The second electron miniband of a GaAs/AlGaAs superlattice with seven layers in 27.2 nm

At zero in-plane momentum, an electron's envelope u(z) has H = −(d/dz) p (d/dz) + V, with p = (38.1/m) meV nm² for a relative mass m. These model layers repeat without end:

layer | material | d (nm) | V (meV) | m
1 | Al0.3Ga0.7As | 2 | 250 | 0.092
2 | GaAs | 7 | 0 | 0.067
3 | Al0.4Ga0.6As | 2 | 330 | 0.1
4 | Al0.1Ga0.9As | 6 | 85 | 0.075
5 | Al0.3Ga0.7As | 1.2 | 250 | 0.092
6 | GaAs | 6 | 0 | 0.067
7 | Al0.1Ga0.9As | 3 | 85 | 0.075

Enclose miniband 2 for all Bloch vectors, in meV.

All bounds are rounded outwards (lower ones down, upper ones up). Widths, gaps and percentages come from the printed bounds.

A free (Neumann) cut lets u jump, so it can only lower the levels. A hard (Dirichlet) one forces u = 0, and can only raise them. Neither leaves any dependence on the Bloch vector. Cutting all seven interfaces leaves boxes with levels V + p(jπ/d)², from j = 0 if free and j = 1 if hard. Here p ≈ 414.1, 568.7, 381.0, 508.0, 414.1, 568.7, 508.0 and pπ²/d² ≈ 1022, 114.5, 940.1, 139.3, 2838, 155.9, 557.1. Rounded outwards, the free levels start 0, 0, 85 and the hard ones 115, 156, 225.

Cutting through the middles of layers 1, 3 and 5 leaves three wells.

between layers | lowest free levels ≥ | lowest hard levels ≤
1 and 3 | 40.40, 168.70 | 64.92, 263.14
3 and 5 | 116.82 | 167.54
5 and 1 | 36.92, 144.37 | 62.95, 226.20

Sorted, these put miniband 2 in [40.40, 64.92] and miniband 3 above 116.82, which proves a gap between them.

Each level is certified by a count. A layer's solution with end values u and w gives ⟨H − E⟩ = a(u² + w²) − 2buw, where q = √(|E − V|/p), a = pq cot qd and b = pq/sin qd (hyperbolic if E < V). Adding these forms gives an exact Schur complement, a cyclic matrix in which neighbouring interfaces couple by −b (the last by +b if u is antiperiodic). So the levels below E number Σ ⌊qd/π⌋, over layers with E > V, plus that matrix's negative pivots (Wittrick–Williams).

By Floquet theory the bottom of miniband 2 is the second antiperiodic level. At E = 52.69, with p and q unrounded in the later columns:

layer | E − V | q | qd | a | b
1 | −197.31 | 0.6902 | 1.380 | 324.441 | 153.461
2 | 52.69 | 0.3044 | 2.131 | −108.517 | 204.300
3 | −277.31 | 0.8531 | 1.706 | 347.201 | 122.040
4 | −32.31 | 0.2522 | 1.513 | 141.174 | 59.300
5 | −197.31 | 0.6902 | 0.828 | 420.644 | 308.592
6 | 52.69 | 0.3044 | 1.826 | −45.229 | 178.908
7 | −32.31 | 0.2522 | 0.757 | 200.474 | 154.196

From the interface before layer 1, the diagonal is 524.915, 215.924, 238.684, 488.375, 561.818, 375.415, 155.245 and the corner entry 154.196. These rounded entries have pivots 525, 171, −5.3, 3290, 561, 206, 0.37, of the same signs as the exact ones, so the count is 0 + 1 = 1 and the bottom is above 52.69.

The top of miniband 2 is the second periodic level. At E = 53.5:

layer | E − V | q | qd | a | b
1 | −196.5 | 0.6888 | 1.378 | 324.009 | 153.639
2 | 53.5 | 0.3067 | 2.147 | −113.354 | 208.020
3 | −276.5 | 0.8519 | 1.704 | 346.808 | 122.187
4 | −31.5 | 0.2490 | 1.494 | 139.921 | 59.799
5 | −196.5 | 0.6888 | 0.827 | 420.346 | 308.731
6 | 53.5 | 0.3067 | 1.840 | −48.191 | 180.957
7 | −31.5 | 0.2490 | 0.747 | 199.720 | 154.552

From the interface before layer 1, the diagonal is 523.729, 210.655, 233.454, 486.729, 560.267, 372.155, 151.529 and the corner entry −154.552. These rounded entries have pivots 524, 166, −27.9, 1022, 557, 201, −0.15, of the same signs as the exact ones, so the count is 0 + 2 = 2 and the top is below 53.5.

Bisecting on the same count gives the levels for each choice of cut:

cut at | bottom ≥ | top ≤ | excess over the last row's width | time
every interface | 0 | 156 | 1.9×10⁴% | –
every barrier | 40.40 | 64.92 | 2965% | 0.3 s
middle of layer 1 only | 47.1 | 58.6 | 1338% | 83 ms on average
middle of layer 2 only | 52.6 | 131.2 | 9725% | –
middle of layer 3 only | 50.40 | 57.36 | 770% | –
middle of layer 4 only | 52.659 | 53.568 | 14% | –
middle of layer 5 only | 51.5 | 62.3 | 1250% | –
middle of layer 6 only | 52.5 | 130.8 | 9688% | –
middle of layer 7 only | 50.3 | 62.0 | 1363% | –
no cut | 52.697 | 53.497 | – | 54 ms

The free cut in layer 1 loses about 5.6 at the bottom. Adding γu² just after it and subtracting γu² just before it changes nothing in the uncut crystal, but makes the bound 50.449 at γ = 210, 52.694 at γ = 430 and 50.681 at γ = 850 meV nm. These γ are chosen from the uncut crystal's edge state, as about half, once and twice its p(du/dz)/u ≈ 426 there.

With no cut, the bottom is also at most 52.698 and the top at least 53.496, so the width lies in [0.798, 0.800]. Miniband 1 ends in [46.761, 46.762], so the gap below lies in [5.935, 5.937]. Miniband 3 starts in [131.194, 131.195], so the gap above lies in [77.697, 77.699].